The best order of 8 unequal screened charges in a linear harmonic trap

8 classical particles move on the x axis: 7 of kind A (charge q = 1, trap energy x²) and 1 of kind B (charge q = 2, trap energy 1.5x²). A pair at distance r adds qq′ exp(−r)/r. Find the order in the ground state, and enclose its energy E₀.

Bounds, including the cost of other orders, are rounded outwards (lower ones down, upper ones up), and the closest rival's energy down and its slack up. Percentages come from the printed bounds.

Clusters first. Write each trap energy as kx²/2. The k total 17, so Lagrange's identity bounds the trap energy below by Σ_pairs kk′r²/34, and each pair can be minimized alone.
pair | number | energy | best r | minimum
AA | 21 | (2/17)r² + exp(−r)/r | 1.368 | 0.4063
AB | 7 | (3/17)r² + 2 exp(−r)/r | 1.475 | 0.6941
So E₀ ≥ 13.39. The sum of a triple's three such pair energies has the minimum (certified as below) AAA 1.503 (×35), AAB 2.192 (×21). Each pair lies in 6 triples, and dividing the total by 6 gives E₀ ≥ 16.43. The 70 clusters of 4, divided by 15, give 18.80. The 56 clusters of 5, divided by 20, give 20.74.

In a fixed order each pair energy is convex in x′ − x, so it lies above its tangent at trial positions, a constant force qq′ e⁻ʳ(1 + r)/r². The particles then decouple. With G the net force on one from the others, minimizing kx²/2 − Gx gives E ≥ E_trial − Σ (kx − G)²/(2k) for that whole order. Take AAAAAAAB at −1.86, −1.28, −0.79, −0.34, 0.1, 0.55, 1.03, 1.72. For each later particle, a row gives the distance, the pair energy and the force on that particle.
A₁ | 0.58, 0.965, 2.63 | 1.07, 0.321, 0.62 | 1.52, 0.144, 0.239 | 1.96, 0.072, 0.109 | 2.41, 0.037, 0.053 | 2.89, 0.019, 0.026 | 3.58, 0.016, 0.02
A₂ | 0.49, 1.25, 3.802 | 0.94, 0.416, 0.858 | 1.38, 0.182, 0.314 | 1.83, 0.088, 0.136 | 2.31, 0.043, 0.062 | 3, 0.033, 0.044
A₃ | 0.45, 1.417, 4.566 | 0.89, 0.461, 0.98 | 1.34, 0.195, 0.341 | 1.82, 0.089, 0.138 | 2.51, 0.065, 0.091
A₄ | 0.44, 1.464, 4.79 | 0.89, 0.461, 0.98 | 1.37, 0.185, 0.321 | 2.06, 0.124, 0.184
A₅ | 0.45, 1.417, 4.566 | 0.93, 0.424, 0.88 | 1.62, 0.244, 0.395
A₆ | 0.48, 1.289, 3.975 | 1.17, 0.531, 0.984
A₇ | 0.69, 1.454, 3.561
particle | G | kx | slack
A₁ | −3.697 | −3.72 | 0.00013
A₂ | −2.586 | −2.56 | 0.00017
A₃ | −1.694 | −1.58 | 0.0032
A₄ | −0.612 | −0.68 | 0.0012
A₅ | 0.352 | 0.2 | 0.0058
A₆ | 1.117 | 1.1 | 7.2×10⁻⁵
A₇ | 1.841 | 2.06 | 0.012
B₈ | 5.279 | 5.16 | 0.0024
The rows' pair energies sum to 1.574 + 2.012 + 2.227 + 2.234 + 2.085 + 1.82 + 1.454, and the trap adds 11.649. The minimum for AAAAAAAB is therefore in [25.030, 25.056].

trial for AAAAAAAB | lower | upper | gap/E₀
equal spacing 0.5 from −1.85, matched to the equilibrium | 14 | 26 | 48%
equilibrium rounded to 0.1 | 19.3 | 25.3 | 24%
equilibrium rounded to 0.01 | 25.030 | 25.056 | 0.10%
equilibrium rounded to 0.001 | 25.05387 | 25.05413 | 0.0010%
Measured from the final upper bound, the cluster bounds leave 47%, 34%, 25% and 17%.

The closest rival, AAAAAABA, taken at −1.86, −1.29, −0.8, −0.34, 0.1, 0.55, 1.17, 1.89, has the unbalanced forces −0.098, 0.119, 0.145, −0.217, 0.009, 0.09, −0.126, 0.066, so it can't go below its energy less its slack, 25.315 − 0.029 = 25.286. Certifying all 4 orders (up to reflection) at their equilibria, in interval arithmetic, took 0.01 s.
rank | order | spacings | E, at least
1 | AAAAAAAB | 0.58, 0.49, 0.45, 0.44, 0.45, 0.47, 0.70 | 25.05411
2 | AAAAAABA | 0.58, 0.49, 0.45, 0.44, 0.45, 0.62, 0.73 | 25.314
3 | AAAAABAA | 0.58, 0.49, 0.45, 0.45, 0.58, 0.63, 0.58 | 25.474
4 | AAAABAAA | 0.58, 0.49, 0.46, 0.57, 0.59, 0.49, 0.58 | 25.551
The first equilibrium's energy is at most 25.05412. So 25.05411 ≤ E₀ ≤ 25.05412, and the ground state is AAAAAAAB. Any inequivalent order costs at least 0.25 more, about 1.0% of E₀.